Relaxation rate of a kinetically constrained spin chain

In equilibrium the sites of an infinite chain independently hold 0 or 1, with probabilities 2/3 and 1/3. Site i is redrawn at rate 1 in the surroundings ·00 and at rate 3 in the surroundings ·11 (the dot is site i), and is frozen otherwise. Bound the generator's gap Δ.

All bounds are rounded outwards (lower ones down, upper ones up). The percentage width comes from the printed bounds.

Minus the generator is H = Σhᵢ, where hᵢ = g(1 − average over site i), and the rate g depends on the context, which is written with a dot for that site. A site with 11 on its right is always mobile, so that string can spread to free any site, and only constants are invariant.

On 2 free sites (in parentheses) between fixed ones, the nonzero blocks of H are
(00,01,10,11)00: [[2,−1,−1,0], [−2,2,0,0], [−2,0,3,−1], [0,0,−2,2]]/3, characteristic polynomial x(x − 1)(3x² − 6x + 2), eigenvalues 0, (3 − √3)/3, 1, (3 + √3)/3
(00,10)01: [[1,−1], [−2,2]]/3, eigenvalues 0, 1
(00,01,10,11)11: [[1,−1,0,0], [−2,3,0,−1], [0,0,1,−1], [0,−2,−2,4]], characteristic polynomial x(x − 3)(x² − 6x + 3), eigenvalues 0, 3 − √6, 3, 3 + √6
(01,11)10: [[1,−1], [−2,2]], eigenvalues 0, 3

On 3 free sites, the slowest blocks of H are
(000,001,010,011,100,101,110,111)00: [[3,−1,−1,0,−1,0,0,0], [−2,2,0,0,0,0,0,0], [−2,0,3,−1,0,0,0,0], [0,0,−2,5,0,0,0,−3], [−2,0,0,0,4,−1,−1,0], [0,0,0,0,−2,2,0,0], [0,0,0,0,−2,0,3,−1], [0,0,0,−6,0,0,−2,8]]/3, characteristic polynomial x(x − 1)(3x² − 6x + 2)(27x⁴ − 189x³ + 405x² − 303x + 68), eigenvalues 0, 0.403, (3 − √3)/3, 0.824, 1, …
(000,010,100,110)01: [[2,−1,−1,0], [−2,2,0,0], [−2,0,3,−1], [0,0,−2,2]]/3, characteristic polynomial x(x − 1)(3x² − 6x + 2), eigenvalues 0, (3 − √3)/3, 1, (3 + √3)/3
(000,001,010,011,100,101,110,111)11: [[4,−3,0,0,−1,0,0,0], [−6,9,0,−3,0,0,0,0], [0,0,3,−3,0,0,0,0], [0,−6,−6,15,0,0,0,−3], [−2,0,0,0,5,−3,0,0], [0,0,0,0,−6,9,0,−3], [0,0,0,0,0,0,3,−3], [0,0,0,−6,0,−6,−6,18]]/3, characteristic polynomial x(x − 1)(x − 3)(x² − 6x + 3)(x³ − 12x² + 35x − 16), eigenvalues 0, 3 − √6, 0.559, 1, 3, …

Upper bounds. A test function Σₓe^(ikx)uₓ gives Δ ≤ f/S, its Dirichlet form over its variance, per site. Below, [w] is 1 where the string w occurs and 0 elsewhere. For u = [101010] at k = π, f sums probability × rate × |change|² over one direction of each move that contributes: 1010(1→0)00 16/2187 × 2/3 × 1; 10101(1→0)00 16/6561 × 2/3 × 1; 10101(1→0)11 4/6561 × 2 × 1. S is the Fourier sum of the covariances at all distances, and both come from unrounded values. The best few distinct bounds from each length of string, with k the best multiple of π/2 or π/3 for each u:
u | mean | covariance at distance 0, 1, … | k | S | f | Δ ≤
[0] | 2/3 | 2/9 | 0 | 2/9 | 14/81 | 7/9
[00] | 4/9 | 20/81, 8/81 | 0 | 4/9 | 28/81 | 7/9
[10] | 2/9 | 14/81, −4/81 | π | 22/81 | 2/9 | 9/11
[010] | 4/27 | 92/729, −16/729, 8/729 | π | 140/729 | 76/729 | 19/35
[110] | 2/27 | 50/729, −4/729, −4/729 | π/3 | 50/729 | 10/243 | 3/5
[1010] | 4/81 | 308/6561, −16/6561, 56/6561, −16/6561 | π | 484/6561 | 76/2187 | 57/121
[01010] | 8/243 | 0.0318, −64/59049, 368/59049, −64/59049, … | π | 2936/59049 | 152/6561 | 171/367
[101010] | 8/729 | 0.0109, −64/531441, 0.00232, −64/531441, … | π | 0.01706 | 152/19683 | 0.453
Optimizing u on 2, 3, 7, 9 sites (2, 4, 64, 256 parameters, 0.2 s) gives Δ ≤ 0.751, 0.453, 0.300, 0.274.

Lower bounds. Let εₘ be the least nonzero level of m consecutive terms with the worst fixed boundary. Terms more than 2 apart commute, so their products are ≥ 0, and ‖h‖ ≤ 3. Squaring the block and adding its translates, as Knabe did, then gives Δ ≥ (mεₘ − 2² × 3)/(m − 2), which no length below makes positive. More flexibly, a semidefinite program makes Σᵢⱼhᵢhⱼ/(m − |i − j|) − γΣhᵢ/m + Y⊗1 − 1⊗Y ≥ 0 on the block, where Y acts on the excited states of m − 1 terms, within each class of strings that they connect. Over all translates Y cancels and only distant products are missing, so H² ≥ γH and Δ ≥ γ.
m | largest matrix | εₘ ≥ | that boundary | unknowns in Y | γ | seconds
3 | 8 | 0.4031 | …00 | 14 | fails (≈ −0.82) | 0.01
4 | 16 | 0.3434 | …00 | 70 | fails (≈ −0.073) | 0.02
5 | 32 | 0.3132 | …00 | 310 | 0.130 | 0.09
6 | 64 | 0.2950 | …00 | 1302 | 0.177 | 0.8
7 | 128 | 0.2794 | …00 | 5334 | 0.195 | 21
8 | 256 | 0.2701 | …00 | – | not run | 0.08
9 | 512 | 0.2608 | …00 | – | not run | 0.4

What mattered at m = 6. Each version of that inequality is limited by a worst block state (uncertified), whose products at distance 0, 1, … add up to about the best γ, in units of its energy. With Y = 0 it has 11, 11, 25, 25, 14, 14% of its energy on successive terms (averaged over degenerate states), whereas Y forces equal shares.
version | % of its energy in the leading contexts | products by distance | γ
Y = 0 | ·11: 92, ·00: 8 | 2.843, −0.087, −3.280, ≈0, ≈0, ≈0 | none
no products beyond distance 2 | ·00: 56, ·11: 44 | 1.874, −0.533, −1.499 | none
full | ·00: 71, ·11: 29 | 1.581, −0.342, −1.219, 0.101, 0.049, 0.007 | 0.177

So 0.195 ≤ Δ ≤ 0.274, a width of 29% of the upper bound.